From DQG towards DQG+T1+T2, one inequality at a time: triplet SnF⁻, (10e, 7o)

The bond length is set to 2.04 Å. H is the Coulomb Hamiltonian of 10 electrons in the 7 natural orbitals of a ³A₂ CASSCF/def2-TZVP (core potential on Sn) solution, with 11 inner orbitals (6 a₁, 1 a₂, 2 b₁, 2 b₂) kept full. This finite model is defined by its integrals in double precision, and its lower bounds say nothing about the continuum.

Orbitals (C2v labels; main atomic weights; outer means beyond the valence shells):
1 (a₁): Sn 5sσ
2 (b₁), 3 (b₂): F 2pπ
4 (a₁): σ on F; F 2p 80%, Sn 5p 11%
5 (b₁), 6 (b₂): Sn 5pπ
7 (a₁): partly outer σ

The determinant Φ with occupations |2222110⟩ and unpaired spins up lies at −312.8856 hartree. E is H's lowest triplet eigenvalue, in millihartree (mEh) from there, and −E will be called the correlation energy. Starting from the DQG lower bound, how much does each short violated inequality of type T1 or T2 buy?

Energy bounds are rounded outwards (lower ones down, upper ones up). The gaps and percentages that follow come from the printed numbers.

⟨H⟩ is linear in the one- and two-electron density matrices (the moments), so its minimum under conditions that every state obeys is a lower bound, here certified in interval arithmetic. The minimizing moments are called the optimum. With annihilators a, occupations n = a†a and their total N, ⟨B†B⟩ ≥ 0 for any linear combination B of monomials aa (D), a†a† (Q) or a†a (G). For aaa (T1) or a†aa (T2), the three-electron terms cancel in ⟨B†B + BB†⟩ ≥ 0. With S_z = S = 1, the sum rules are ⟨X(N↑ − 6)⟩ = ⟨X(N↓ − 4)⟩ = ⟨XS₊⟩ = 0 for X = 1 or a†a.

Full CI (56 ³A₂ functions) gives a state Ψ with the leading weights |2222110⟩ 0.989, |2220112⟩ 0.0084, |2121211⟩ 0.00094, |2211121⟩ 0.00094 and occupations 2.000, 1.999, 1.999, 1.981, 1.001, 1.001, 0.020. Ψ proves E ≤ −22.6967 and is numerically exact, so a lower bound's gap to that is its own slack. DQG gives E ≥ −22.901, a gap of 0.90% of the correlation energy, and DQG+T1+T2 gives E ≥ −22.6970 (0.0013%, in 8.3 s). Each step below finds a few monomials that expose a violation in the last optimum, imposes the condition on all their combinations (a small block of its matrix), and minimizes again. Progress is given as a share of the way from DQG to DQG+T1+T2. Moments are uncertified, and those of the DQG optimum include the occupations 1.999, 1.999, 1.999, 1.981, 1.002, 1.002, 0.020.

Step 1. The optimum violates T2 on orbitals 1 [Sn 5sσ], 4 [σ on F] and 7 [partly outer σ]. Take B₁ = a†₇↑a₇↓a₁↓ and B₂ = a†₇↑a₇↓a₄↓ (braces are anticommutators).
rounded mean of | Ψ | DQG
{B₁†, B₁} = n₁↓(1−n₇↑)n₇↓ + (1−n₁↓)n₇↑(1−n₇↓) = n₇↑ − n₁↓n₇↑ + n₁↓n₇↓ − n₇↑n₇↓ | 0.00086 | 0.00070
{B₂†, B₂} = n₄↓(1−n₇↑)n₇↓ + (1−n₄↓)n₇↑(1−n₇↓) | 0.00015 | −0.00001
{B₁†, B₂} = [(1−n₇↑)n₇↓ − n₇↑(1−n₇↓)]a†₁↓a₄↓ = −(n₇↑ − n₇↓)a†₁↓a₄↓ | 0.00032 | 0.00046
The last column's −0.00001 for B₂ is already impossible, and the cross term makes it worse. For B = B₁ − 2B₂, ⟨B†B + BB†⟩ = 0.00070 − 4×0.00001 − 4×0.00046 = −0.00118, against 0.00018 in Ψ. Then E ≥ −22.853, up by 0.048, and 24% of the way.

Step 2. The optimum violates T1 on orbitals 1 [Sn 5sσ] and 5, 6 [Sn 5pπ]. For B = a₆↓a₅↓a₁↓, {B†, B} = n₁↓n₅↓n₆↓ + (1−n₁↓)(1−n₅↓)(1−n₆↓) = 1 − n₁↓ − n₅↓ − n₆↓ + n₁↓n₅↓ + n₁↓n₆↓ + n₅↓n₆↓ has the mean 0.00024 in Ψ, but −0.00005 in that optimum. Then E ≥ −22.852, up by 0.001, and 24% of the way.

Step 3. The optimum violates T1 on orbitals 1 [Sn 5sσ], 2, 3 [F 2pπ] and 5, 6 [Sn 5pπ]. Take B₁ = a₃↓a₂↓a₁↓ and B₂ = a₆↓a₅↓a₁↓.
rounded mean of | Ψ | after step 2
{B₁†, B₁} = n₁↓n₂↓n₃↓ + (1−n₁↓)(1−n₂↓)(1−n₃↓) = 1 − n₁↓ − n₂↓ − n₃↓ + n₁↓n₂↓ + n₁↓n₃↓ + n₂↓n₃↓ | 0.99751 | 0.99746
{B₂†, B₂} = n₁↓n₅↓n₆↓ + (1−n₁↓)(1−n₅↓)(1−n₆↓) | 0.00024 | 0.00000
{B₁†, B₂} = [n₁↓ + (1−n₁↓)]a†₂↓a†₃↓a₆↓a₅↓ = a†₂↓a†₃↓a₆↓a₅↓ | 0.00829 | 0.00963
In the last column B₂ has a mean square of about zero, which by Cauchy–Schwarz leaves no room for such a cross term. For B = B₁ − 64B₂, ⟨B†B + BB†⟩ = 0.99746 + 4096×0.00000 − 128×0.00963 = −0.23518, against 0.91943 in Ψ. Then E ≥ −22.845, up by 0.007, and 27% of the way.

Step 4. The optimum violates T2 on orbitals 2 [F 2pπ] and 5 [Sn 5pπ]. For B = a†₂↑a₅↓a₂↓, {B†, B} = (1−n₂↑)n₂↓n₅↓ + n₂↑(1−n₂↓)(1−n₅↓) = n₂↑ − n₂↑n₂↓ − n₂↑n₅↓ + n₂↓n₅↓ has the mean 0.00002 in Ψ, but −0.00004 in that optimum. Then E ≥ −22.844, up by 0.001, and 28% of the way.

Step 5. The optimum violates T2 on orbitals 3 [F 2pπ] and 6 [Sn 5pπ]. For B = a†₃↑a₆↓a₃↓, {B†, B} = (1−n₃↑)n₃↓n₆↓ + n₃↑(1−n₃↓)(1−n₆↓) = n₃↑ − n₃↑n₃↓ − n₃↑n₆↓ + n₃↓n₆↓ has the mean 0.00002 in Ψ, but −0.00004 in that optimum. Then E ≥ −22.843, up by 0.001, and 28% of the way.

Step 6. The optimum violates T1 on orbitals 1 [Sn 5sσ], 2, 3 [F 2pπ] and 5, 6 [Sn 5pπ]. Take B₁ = a₃↓a₂↓a₁↓, B₂ = a₆↓a₂↓a₁↓ and B₃ = a₆↓a₅↓a₁↓.
rounded mean of | Ψ | after step 5
{B₁†, B₁} = n₁↓n₂↓n₃↓ + (1−n₁↓)(1−n₂↓)(1−n₃↓) = 1 − n₁↓ − n₂↓ − n₃↓ + n₁↓n₂↓ + n₁↓n₃↓ + n₂↓n₃↓ | 0.99751 | 0.99744
{B₂†, B₂} = n₁↓n₂↓n₆↓ + (1−n₁↓)(1−n₂↓)(1−n₆↓) | 0.00105 | 0.00117
{B₃†, B₃} = n₁↓n₅↓n₆↓ + (1−n₁↓)(1−n₅↓)(1−n₆↓) | 0.00024 | 0.00008
{B₁†, B₂} = [n₁↓n₂↓ − (1−n₁↓)(1−n₂↓)]a†₃↓a₆↓ = −(1 − n₁↓ − n₂↓)a†₃↓a₆↓ | −0.00012 | −0.00096
{B₁†, B₃} = [n₁↓ + (1−n₁↓)]a†₂↓a†₃↓a₆↓a₅↓ = a†₂↓a†₃↓a₆↓a₅↓ | 0.00829 | 0.00885
{B₂†, B₃} = [n₁↓n₆↓ − (1−n₁↓)(1−n₆↓)]a†₂↓a₅↓ = −(1 − n₁↓ − n₆↓)a†₂↓a₅↓ | −0.00015 | −0.00027
For B = B₁ − 16B₂ − 74B₃, the last column gives ⟨B†B + BB†⟩ = 0.99744 + 256×0.00117 + 5476×0.00008 + 32×0.00096 − 148×0.00885 − 2368×0.00027 = −0.18340, against 1.00227 in Ψ. Then E ≥ −22.836, up by 0.007, and 32% of the way.

Step 7. The optimum violates T2 on orbitals 2, 3 [F 2pπ] and 5, 6 [Sn 5pπ]. Take B₁ = a†₂↑a₅↓a₃↓, B₂ = a†₂↑a₆↓a₂↓ and B₃ = a†₃↑a₅↓a₂↓.
rounded mean of | Ψ | after step 6
{B₁†, B₁} = (1−n₂↑)n₃↓n₅↓ + n₂↑(1−n₃↓)(1−n₅↓) = n₂↑ − n₂↑n₃↓ − n₂↑n₅↓ + n₃↓n₅↓ | 0.001130 | 0.001189
{B₂†, B₂} = (1−n₂↑)n₂↓n₆↓ + n₂↑(1−n₂↓)(1−n₆↓) | 0.001034 | 0.001067
{B₃†, B₃} = n₂↓(1−n₃↑)n₅↓ + (1−n₂↓)n₃↑(1−n₅↓) | 0.000075 | 0.000041
{B₁†, B₂} = [(1−n₂↑) + n₂↑]a†₃↓a†₅↓a₆↓a₂↓ = a†₃↓a†₅↓a₆↓a₂↓ | 0.001034 | 0.001128
{B₁†, B₃} = −[n₅↓ + (1−n₅↓)]a†₃↑a†₃↓a₂↓a₂↑ = −a†₃↑a†₃↓a₂↓a₂↑ | −0.000074 | −0.000071
{B₂†, B₃} = −[n₂↓ + (1−n₂↓)]a†₃↑a†₆↓a₅↓a₂↑ = −a†₃↑a†₆↓a₅↓a₂↑ | 0.000000 | 0.000007
For B = B₁ − B₂ + B₃, the last column gives ⟨B†B + BB†⟩ = 0.001189 + 0.001067 + 0.000041 − 2×0.001128 − 2×0.000071 − 2×0.000007 = −0.000115, against 0.000023 in Ψ. Then E ≥ −22.832, up by 0.004, and 34% of the way.

Step 8. The optimum violates T2 on orbitals 3 [F 2pπ], 4 [σ on F], 6 [Sn 5pπ] and 7 [partly outer σ]. Take B₁ = a†₄↑a₇↓a₃↓ and B₂ = a†₃↑a₆↓a₃↓.
rounded mean of | Ψ | after step 7
{B₁†, B₁} = n₃↓(1−n₄↑)n₇↓ + (1−n₃↓)n₄↑(1−n₇↓) = n₄↑ − n₃↓n₄↑ + n₃↓n₇↓ − n₄↑n₇↓ | 0.008527 | 0.008589
{B₂†, B₂} = (1−n₃↑)n₃↓n₆↓ + n₃↑(1−n₃↓)(1−n₆↓) | 0.000022 | 0.000000
{B₁†, B₂} = −[n₃↓ + (1−n₃↓)]a†₃↑a†₇↓a₆↓a₄↑ = −a†₃↑a†₇↓a₆↓a₄↑ | −0.000262 | −0.000430
In the last column B₂ has a mean square of about zero, which by Cauchy–Schwarz leaves no room for such a cross term. For B = B₁ + 13B₂, ⟨B†B + BB†⟩ = 0.008589 + 169×0.000000 − 26×0.000430 = −0.002591, against 0.005433 in Ψ. Then E ≥ −22.830, up by 0.002, and 35% of the way.

Some later steps, taken in the same way:
step | type | the block's lowest eigenvalue | E ≥ | of the way | gap over −E
10 | T1 | −0.000031 | −22.820 | 40% | 0.54%
15 | T2 | −0.000009 | −22.813 | 43% | 0.51%
20 | T1 | −0.000010 | −22.810 | 45% | 0.50%
30 | T2 | −0.000003 | −22.801 | 49% | 0.46%
40 | T2 | −0.000003 | −22.801 | 49% | 0.46%

At step 10, withdrawing the block of step 1, 2, 3, 4, 5, 6, 7 or 8 would cost 0.020, under 0.001, under 0.001, under 0.001, under 0.001, 0.001, 0.006 or 0.002 mEh. After step 40, the whole matrices still have an eigenvalue of −0.00004 in T1 and −0.00015 in T2.